Sums of squares for the XXZ chain

Each site n ∈ ℤ has a spin ½, with Pauli matrices Xₙ, Yₙ, Zₙ, and

H = Σₙ [XₙXₙ₊₁ + YₙYₙ₊₁ + 2 ZₙZₙ₊₁].

Bound the ground-state energy per site, e, by writing H as a constant plus squares.

Bounds are rounded outwards (lower ones down, upper ones up), but values after ≈ are rounded to the nearest. Gaps come from the printed numbers, unless stated otherwise.

Term by term, e ≥ −4. Anticommuting terms do better: (X₁X₂ + 2Z₂Z₃)² = 5, which leaves Y₁Y₂, so e ≥ −√5 − 1 ≥ −3.237.

A square A†A has a nonnegative mean, and a Pauli string's lies in [−1, 1]. Write ≃ for equality once summed over translates.
A = 9 + 7Z₁Z₂ + 3X₂X₃ + 3Y₂Y₃ has A†A = 148 + 126Z₁Z₂ + 54X₂X₃ + 54Y₂Y₃ − 18Z₂Z₃ ≃ 148 + 54X₁X₂ + 54Y₁Y₂ + 108Z₁Z₂.
The summand of H is then ≃ (1/54) A†A − 74/27, so e ≥ −74/27 ≈ −2.7407.

Matrix-product states of bond dimension χ give e ≤ −2.447 (χ = 2), −2.467 (χ = 4) and −2.468 (χ = 8 to 32). The best product state found has −2.000, which puts the correlation energy at about 0.468. Gaps to −2.468 below are fractions of that.

A semidefinite program finds the best squares built from all strings, of limited length, in a window of sites, with leftover terms of H bounded by their size:

most factors | most sites spanned | window | strings | e ≥ | gap | time
1 | 1 | 4 | 13 | −4 | 327% | 0.02 s
1 | 1 | 12 | 37 | −4 | 327% | 0.03 s
2 | 2 | 4 | 40 | −2.733 | 57% | 0.02 s
2 | 2 | 10 | 112 | −2.563 | 20% | 0.08 s
2 | 3 | 6 | 100 | −2.581 | 24% | 0.07 s
3 | 3 | 4 | 112 | −2.733 | 57% | 0.06 s
3 | 3 | 6 | 208 | −2.571 | 22% | 0.2 s
2 | 3 | 10 | 184 | −2.540 | 15% | 0.3 s
3 | 3 | 8 | 304 | −2.521 | 11% | 0.8 s
3 | 3 | 12 | 496 | −2.498 | 6.4% | 5 s
3 | 4 | 6 | 397 | −2.571 | 22% | 0.6 s
4 | 4 | 6 | 640 | −2.571 | 22% | 3 s

So −2.498 ≤ e ≤ −2.468. The lower bound comes from the row (3, 3, 12), by a separate certificate that is not printed. The row (2, 3, 10) falls from −2.540 to −2.550 when the squares may not use Xₙ anywhere, −2.550 without Yₙ, −2.548 without YₙZₙ₊₁, −2.548 without ZₙXₙ₊₁, −2.548 without ZₙYₙ₊₁, −2.548 without XₙZₙ₊₁ and −2.542 without Zₙ. Dropping ZₙZₙ₊₁ alone widens its unrounded gap by under 2%. Other strings, which it uses no more than these, were not tested.

uncertified mean | best row's optimum | trial state
XₙXₙ₊₁ | −0.464 | −0.438
YₙYₙ₊₁ | −0.464 | −0.438
ZₙZₙ₊₁ | −0.784 | −0.796